A sum of squares for the Ising model in a tilted field on a star with four arms

Each site has a spin ½ with Pauli matrices X, Y, Z, and a string is a product of these. Enclose the lowest eigenvalue E₀ of
  (a) H = −2Z₁Z₂ − 2Z₁Z₃ − 2Z₁Z₄ − 2Z₁Z₅ − X₁ − X₂ − X₃ − X₄ − X₅ − Z₁ − Z₂ − Z₃ − Z₄ − Z₅
  (b) H = Z₁Z₂ + Z₁Z₃ + Z₁Z₄ + Z₁Z₅ − 2X₁ − 2X₂ − 2X₃ − 2X₄ − 2X₅ − Z₁ − Z₂ − Z₃ − Z₄ − Z₅
  (c) H = 2Z₁Z₂ + 2Z₁Z₃ + 2Z₁Z₄ + 2Z₁Z₅ − 3X₁ − 3X₂ − 3X₃ − 5X₄ − 3X₅ − 2Z₁ − Z₂ − Z₃ − Z₄ − Z₅

Bounds are rounded outwards (lower ones down, upper ones up). Unless stated otherwise, percentages come from the rounded numbers as printed.

(a) Giving each term its own lowest eigenvalue, E₀ ≥ −18. The aim is to write the energy as a constant plus squares A†A, whose means cannot be negative. H is unchanged by the site permutations (2 3 4 5) and (2 3). Average the ground state over the group that these generate, and write ≃ between operators that then have equal means. Then H ≃ −8Z₁Z₂ − X₁ − 4X₂ − Z₁ − 4Z₂. In A†A, two strings with real coefficients leave a cross term only if they commute, and a relative factor i reverses that. Take
  A₁ = 3X₁ − Z₁ + 3iY₁
    A₁†A₁ = 19 − 18Z₁ − 6X₁
  A₂ = 3 − 2Z₁Z₂ − X₂ − Z₂
    A₂² = 15 − 12Z₁Z₂ − 6X₂ − 6Z₂ + 4Z₁
Let W = A₁†A₁ + 4A₂², and compare it with the energy term by term:
operator | coefficient in W | in 6H
Z₁Z₂ | 4·(−12) = −48 | −48
X₁ | −6 | −6
X₂ | 4·(−6) = −24 | −24
Z₁ | −18 + 4·4 = −2 | −6
Z₂ | 4·(−6) = −24 | −24
1 | 19 + 4·15 = 79 | 0
So 6H ≃ W − 79 − 4Z₁. As ⟨W⟩ ≥ 0 and no string's mean exceeds 1 in size, E₀ ≥ (−79 − 4)/6 = −83/6 ≥ −13.8334.

For an upper bound, take these blocks side by side (unnormalized, with Z = 1 on ↑):
  6|↑↑↑⟩ + |↑↑↓⟩ + |↑↓↑⟩ on sites 1, 3 and 4, with ⟨X₁⟩ = 0, ⟨Z₁⟩ = 1, ⟨X₃⟩ = ⟨X₄⟩ = 6/19, ⟨Z₃⟩ = ⟨Z₄⟩ = ⟨Z₁Z₃⟩ = ⟨Z₁Z₄⟩ = 18/19
  6|↑⟩ + |↓⟩ on site 2, with ⟨X₂⟩ = 12/37, ⟨Z₂⟩ = 35/37
  6|↑⟩ + |↓⟩ on site 5, with ⟨X₅⟩ = 12/37, ⟨Z₅⟩ = 35/37
A term's mean is the product of its parts' means in the blocks. This gives ⟨H⟩ = −2·(35/37) − 2·(18/19) − 2·(18/19) − 2·(35/37) − 12/37 − 6/19 − 6/19 − 12/37 − 1 − 35/37 − 18/19 − 18/19 − 35/37 = −9589/703 ≤ −13.6401.

Hence −13.8334 ≤ E₀ ≤ −13.6401, a gap of 1.4% of the trial energy's depth below the spectrum's mean (at 0). Numerically (uncertified) E₀ ≈ −13.7086, so the lower bound has 65% of the slack. Of the unrounded lower bound's slack in the ground state, in shares rounded to add up, the squares in turn hold 56%, 40%, and the leftover terms 4%.

(b) Term by term, E₀ ≥ −19. Average as before. Then H ≃ 4Z₁Z₂ − 2X₁ − 8X₂ − Z₁ − 4Z₂. Take
  A₁ = 9 + 6Z₁Z₅ − 8X₅ − Z₁ − 2Z₅ − 2iY₅ − iY₁Z₅ − 2iZ₁Y₅
    A₁†A₁ = 195 + 80Z₁Z₅ − 160X₅ − 34Z₁ − 80Z₅ − 12X₁ + 16Y₁Y₅ + 2X₁Z₅ + 4X₁X₅ ≃ 195 + 80Z₁Z₂ − 160X₂ − 34Z₁ − 80Z₂ − 12X₁ + 16Y₁Y₂ + 2X₁Z₂ + 4X₁X₂
  A₂ = 6 − 7X₁ + 3iY₁ + 3iZ₁Y₄
    A₂†A₂ = 103 − 84X₁ + 42Z₁ − 42Y₁Y₄ ≃ 103 − 84X₁ + 42Z₁ − 42Y₁Y₂
Let W = 3A₁†A₁ + A₂†A₂:
operator | in W | in 60H
Z₁Z₂ | 3·80 = 240 | 240
X₁ | 3·(−12) − 84 = −120 | −120
X₂ | 3·(−160) = −480 | −480
Z₁ | 3·(−34) + 42 = −60 | −60
Z₂ | 3·(−80) = −240 | −240
Y₁Y₂ | 3·16 − 42 = 6 | 0
X₁Z₂ | 3·2 = 6 | 0
X₁X₂ | 3·4 = 12 | 0
1 | 3·195 + 103 = 688 | 0
So 60H ≃ W − 688 − 6Y₁Y₂ − 6X₁Z₂ − 12X₁X₂. Thus E₀ ≥ (−688 − 6 − 6 − 12)/60 = −178/15 ≥ −11.8667.

For an upper bound, take these blocks side by side:
  3|↑↑⟩ + 2|↑↓⟩ + 6|↓↑⟩ + 3|↓↓⟩ on sites 1 and 5, with ⟨X₁⟩ = ⟨X₅⟩ = 24/29, ⟨Z₁⟩ = −16/29, ⟨Z₅⟩ = 16/29, ⟨Z₁Z₅⟩ = −11/29
  2|↑⟩ + |↓⟩ on site 2, with ⟨X₂⟩ = 4/5, ⟨Z₂⟩ = 3/5
  2|↑⟩ + |↓⟩ on site 3, with ⟨X₃⟩ = 4/5, ⟨Z₃⟩ = 3/5
  2|↑⟩ + |↓⟩ on site 4, with ⟨X₄⟩ = 4/5, ⟨Z₄⟩ = 3/5
This gives ⟨H⟩ = (−16/29)·(3/5) + (−16/29)·(3/5) + (−16/29)·(3/5) − 11/29 − 2·(24/29) − 2·(4/5) − 2·(4/5) − 2·(4/5) − 2·(24/29) + 16/29 − 3/5 − 3/5 − 3/5 − 16/29 = −1636/145 ≤ −11.2827.

Hence −11.8667 ≤ E₀ ≤ −11.2827, a gap of 5.2% of the trial energy's depth below the spectrum's mean (at 0). Numerically E₀ ≈ −11.4788, so the lower bound has 66% of the slack. The squares hold 15%, 36%, and the leftover terms 49%.

(c) Term by term, E₀ ≥ −31. H is unchanged by the site permutations (2 3 5) and (2 3). Average the ground state over the group that these generate, and write ≃ between operators that then have equal means. Then H ≃ 6Z₁Z₂ + 2Z₁Z₄ − 3X₁ − 9X₂ − 5X₄ − 2Z₁ − 3Z₂ − Z₄. Take
  A₁ = 4 − 5X₁ − Z₁ + 2iY₁Z₂ + 2iY₁Z₃ − iY₁Z₅ + 2iZ₁Y₅
    A₁†A₁ = 55 − 40X₁ − 8Z₁ + 20Z₁Z₂ + 20Z₁Z₃ − 10Z₁Z₅ − 20Y₁Y₅ − 4X₁Z₂ − 4X₁Z₃ + 2X₁Z₅ + 8Z₂Z₃ − 4Z₂Z₅ − 4Z₃Z₅ − 4X₁X₅ ≃ 55 − 40X₁ − 8Z₁ + 30Z₁Z₂ − 20Y₁Y₂ − 6X₁Z₂ − 4X₁X₂
  A₂ = 11 + 5Z₁Z₂ − X₁ − 10X₂ − Z₁ − Z₂ − 2iY₂ − iY₁Z₂
    A₂†A₂ = 254 + 110Z₁Z₂ − 32X₁ − 216X₂ − 32Z₁ − 72Z₂ + 20X₁X₂ + 4X₁Z₂ + 20Y₁Y₂
  A₃ = 6 + 2Z₁Z₄ − 5X₄ − Z₄
    A₃² = 66 + 24Z₁Z₄ − 60X₄ − 12Z₄ − 4Z₁
Let W = A₁†A₁ + A₂†A₂ + 2A₃²:
operator | in W | in 24H
Z₁Z₂ | 30 + 110 = 140 | 144
Z₁Z₄ | 2·24 = 48 | 48
X₁ | −40 − 32 = −72 | −72
X₂ | −216 | −216
X₄ | 2·(−60) = −120 | −120
Z₁ | −8 − 32 + 2·(−4) = −48 | −48
Z₂ | −72 | −72
Z₄ | 2·(−12) = −24 | −24
Y₁Y₂ | −20 + 20 = 0 | 0
X₁Z₂ | −6 + 4 = −2 | 0
X₁X₂ | −4 + 20 = 16 | 0
1 | 55 + 254 + 2·66 = 441 | 0
So 24H ≃ W − 441 + 4Z₁Z₂ + 2X₁Z₂ − 16X₁X₂. Thus E₀ ≥ (−441 − 4 − 2 − 16)/24 = −463/24 ≥ −19.2917.

For an upper bound, take these blocks side by side:
  2|↑↑↑⟩ + 2|↑↑↓⟩ + 2|↑↓↑⟩ + 2|↑↓↓⟩ + 4|↓↑↑⟩ + 2|↓↑↓⟩ + 2|↓↓↑⟩ + |↓↓↓⟩ on sites 1, 3 and 5, with ⟨X₁⟩ = ⟨X₃⟩ = ⟨X₅⟩ = 36/41, ⟨Z₁⟩ = −9/41, ⟨Z₃⟩ = ⟨Z₅⟩ = 15/41, ⟨Z₁Z₃⟩ = ⟨Z₁Z₅⟩ = −15/41
  3|↑⟩ + 2|↓⟩ on site 2, with ⟨X₂⟩ = 12/13, ⟨Z₂⟩ = 5/13
  4|↑⟩ + 3|↓⟩ on site 4, with ⟨X₄⟩ = 24/25, ⟨Z₄⟩ = 7/25
This gives ⟨H⟩ = 2·(−9/41)·(5/13) + 2·(−15/41) + 2·(−9/41)·(7/25) + 2·(−15/41) − 3·(36/41) − 3·(12/13) − 3·(36/41) − 5·(24/25) − 3·(36/41) − 2·(−9/41) − 5/13 − 15/41 − 7/25 − 15/41 ≤ −18.1841.

Hence −19.2917 ≤ E₀ ≤ −18.1841, a gap of 6.1% of the trial energy's depth below the spectrum's mean (at 0). Numerically E₀ ≈ −18.7503, so the upper bound has 51% of the slack. The squares hold 18%, 9%, 13%, and the leftover terms 60%.